A local energy with a node for a three-term power-law potential in three dimensions

(a) A particle in three dimensions has H = −∇² + V with V = 9r² + 4r − 6/r (ħ²/2m = 1). E₀ < E₁ < … are its levels among radial states. Bound the excited level E₁.
(b) E₀ < E₁ < … are its levels with angular momentum ℓ = 1. The rest is as in (a).
(c) E₀ < E₁ < … are its levels with angular momentum ℓ = 3. The rest is as in (a).

Bounds are rounded outwards (lower ones down, upper ones up). Gaps and percentages come from the rounded numbers as printed.

(a) Here ∇²ψ = ψ″ + 2ψ′/r, with weight r².

Let ξ = P exp(−∫W dr) have one node. States that vanish at ξ's node form a subspace of codimension one, on which Barta's argument works on each side, so E₁ ≥ inf U with U = Hξ/ξ = V + div W − W² + (2WP′ − ∇²P)/P and div W = W′ + 2W/r. W is chosen to cancel the pole, and primes mean d/dr.

Take P = r − 1/3 and W = 3. Then
  2WP′ − ∇²P = 6 − 2/r = (6/r)(r − 1/3)
  V + div W − W² = 9r² + 4r − 9
  U = 9r² + 4r − 9 + 6/r
  r(U − 13/2) = 9r³ + 4r² − 31r/2 + 6 = 9r(r − 2/3)² + 16(r − 39/64)² + 15/256 ≥ 0
so E₁ ≥ 13/2 = 6.5.

Upper bound. The eigenvalues of H on any two-dimensional subspace, its Ritz values, lie above E₀ and E₁ in turn. Take φ = √r·e^(−4r) and the orthogonal χ = (r − 1/2)φ. Matrix elements are taken as (g, Hh) = ∫(g′h′ + Vgh). Averaging over the normalized φ², ⟨rⁿ⁺¹⟩/⟨rⁿ⟩ = (n + 4)/8, so ⟨1/r²⟩ = 32/3, ⟨1/r⟩ = 8/3, ⟨r⟩ = 1/2, ⟨r²⟩ = 5/16, ⟨r³⟩ = 15/64 and ⟨r⁴⟩ = 105/512. Then
  (φ, Hφ) = ⟨9r² + 4r + 16 − 10/r + 1/(4r²)⟩ = 45/16 + 2 + 16 − 80/3 + 8/3 = −51/16
  (φ, Hχ) = ⟨9r³ − r²/2 + 14r − 22 + 23/(4r) − 1/(8r²)⟩ = 135/64 − 5/32 + 7 − 22 + 46/3 − 4/3 = 61/64
  (χ, Hχ) = ⟨9r⁴ − 5r³ + 57r²/4 − 33r + 81/4 − 13/(4r) + 1/(16r²)⟩ = 945/512 − 75/64 + 285/64 − 33/2 + 81/4 − 26/3 + 2/3 = 449/512
  ‖χ‖² = ⟨r² − r + 1/4⟩ = 5/16 − 1/2 + 1/4 = 1/16
The Ritz values solve (E + 51/16)(E − 449/32) = 3721/256, so E₀ ≤ 347/64 − √((551/64)² + 3721/256) < −3.9 and E₁ ≤ 347/64 + √((551/64)² + 3721/256) < 14.9.

So 6.5 ≤ E₁ ≤ 14.9, a gap of 45% of the spacing E₁ − E₀ (18.7). Numerically (uncertified) E₁ ≈ 13.61. On the same scale the lower bound misses it by 38%, and the upper by 6.9%.

(b) Writing ψ = rYf(r), with Y a spherical harmonic, makes f a radial function in 5 dimensions, with ∇²f = f″ + 4f′/r and weight r⁴.

States that vanish at ξ's node form a subspace of codimension one, on which Barta's argument works on each side, so E₁ ≥ inf U with U = Hξ/ξ = V + div W − W² + (2WP′ − ∇²P)/P and div W = W′ + 4W/r.

Take P = r − 1/2 and W = 4. Then
  2WP′ − ∇²P = 8 − 4/r = (8/r)(r − 1/2)
  V + div W − W² = 9r² + 4r − 16 + 10/r
  U = 9r² + 4r − 16 + 18/r
  r(U − 44/3) = 9r³ + 4r² − 92r/3 + 18 = 9r(r − 1)² + 22(r − 119/132)² + 95/792 ≥ 0
so E₁ ≥ 44/3 > 14.66.

Take P = r − 3/4 and W = 3r + 5/12. Then
  2WP′ − ∇²P = 6r + 5/6 − 4/r = (6 + 16/(3r))(r − 3/4)
  V + div W − W² = 3r/2 + 2135/144 − 13/(3r)
  U = 3r/2 + 2999/144 + 1/r
  r(U − 116/5) = 3r²/2 − 1709r/720 + 1 = (3/2)(r − 4/5)² + 19r/720 + 1/25 ≥ 0
so E₁ ≥ 116/5 = 23.2.

Upper bound. Take φ = r^(3/2) e^(−5r) and the orthogonal χ = (r − 4/5)φ. Averaging over the normalized φ², ⟨rⁿ⁺¹⟩/⟨rⁿ⟩ = (n + 8)/10, so ⟨1/r²⟩ = 50/21, ⟨1/r⟩ = 10/7, ⟨r⟩ = 4/5, ⟨r²⟩ = 18/25, ⟨r³⟩ = 18/25 and ⟨r⁴⟩ = 99/125. Then
  (φ, Hφ) = ⟨9r² + 4r + 25 − 21/r + 9/(4r²)⟩ = 162/25 + 16/5 + 25 − 30 + 75/14 = 3513/350
  (φ, Hχ) = ⟨9r³ − 16r²/5 + 109r/5 − 46 + 411/(20r) − 9/(5r²)⟩ = 162/25 − 288/125 + 436/25 − 46 + 411/14 − 30/7 = 1203/1750
  (χ, Hχ) = ⟨9r⁴ − 52r³/5 + 609r²/25 − 1711r/25 + 1277/20 − 486/(25r) + 36/(25r²)⟩ = 891/125 − 936/125 + 10962/625 − 6844/125 + 1277/20 − 972/35 + 24/7 = 33851/17500
  ‖χ‖² = ⟨r² − 8r/5 + 16/25⟩ = 18/25 − 32/25 + 16/25 = 2/25
The Ritz values solve (E − 3513/350)(E − 33851/1400) = 1447209/245000, so E₀ ≤ 47903/2800 − √((19799/2800)² + 1447209/245000) < 9.64 and E₁ ≤ 47903/2800 + √((19799/2800)² + 1447209/245000) < 24.59.

So 23.20 ≤ E₁ ≤ 24.59, a gap of 9.7% of the spacing E₁ − E₀ (14.4). Numerically (uncertified) E₁ ≈ 23.701. On the same scale the lower bounds 14.66 and 23.20 miss it by 63% and 3.5%, and the upper by 6.2%.

(c) Writing ψ = r³Yf(r), with Y a spherical harmonic, makes f a radial function in 9 dimensions, with ∇²f = f″ + 8f′/r and weight r⁸.

States that vanish at ξ's node form a subspace of codimension one, on which Barta's argument works on each side, so E₁ ≥ inf U with U = Hξ/ξ = V + div W − W² + (2WP′ − ∇²P)/P and div W = W′ + 8W/r.

Take P = r − 11/10 and W = 3r + 37/110. Then
  2WP′ − ∇²P = 6r + 37/55 − 8/r = (6 + 80/(11r))(r − 11/10)
  V + div W − W² = 109r/55 + 325331/12100 − 182/(55r)
  U = 109r/55 + 397931/12100 + 218/(55r)
  r(U − 192/5) = 109r²/55 − 66709r/12100 + 218/55 = (109/55)(r − 7/5)² + 87r/2420 + 109/1375 ≥ 0
so E₁ ≥ 192/5 = 38.4.

Upper bound. Take φ = r⁴ e^(−15r/2) and the orthogonal χ = (r − 17/15)φ. Averaging over the normalized φ², ⟨rⁿ⁺¹⟩/⟨rⁿ⟩ = (n + 17)/15, so ⟨1/r²⟩ = 15/16, ⟨1/r⟩ = 15/16, ⟨r⟩ = 17/15, ⟨r²⟩ = 34/25, ⟨r³⟩ = 646/375 and ⟨r⁴⟩ = 2584/1125. Then
  (φ, Hφ) = ⟨9r² + 4r + 225/4 − 66/r + 16/r²⟩ = 306/25 + 68/15 + 225/4 − 495/8 + 15 = 15689/600
  (φ, Hχ) = ⟨9r³ − 31r²/5 + 3103r/60 − 549/4 + 474/(5r) − 272/(15r²)⟩ = 1938/125 − 1054/125 + 52751/900 − 549/4 + 711/8 − 17 = 2783/9000
  (χ, Hχ) = ⟨9r⁴ − 82r³/5 + 17623r²/300 − 91513r/450 + 5277/20 − 9758/(75r) + 4624/(225r²)⟩ = 2584/125 − 52972/1875 + 299591/3750 − 1555721/6750 + 5277/20 − 4879/40 + 289/15 = 401717/135000
  ‖χ‖² = ⟨r² − 34r/15 + 289/225⟩ = 34/25 − 578/225 + 289/225 = 17/225
The Ritz values solve (E − 15689/600)(E − 401717/10200) = 7745089/6120000, so E₀ ≤ 22281/680 − √((33751/5100)² + 7745089/6120000) < 26.06 and E₁ ≤ 22281/680 + √((33751/5100)² + 7745089/6120000) < 39.48.

So 38.40 ≤ E₁ ≤ 39.48, a gap of 8.2% of the spacing E₁ − E₀ (13.2). Numerically (uncertified) E₁ ≈ 39.095. On the same scale the lower bound misses it by 5.3%, and the upper by 2.9%.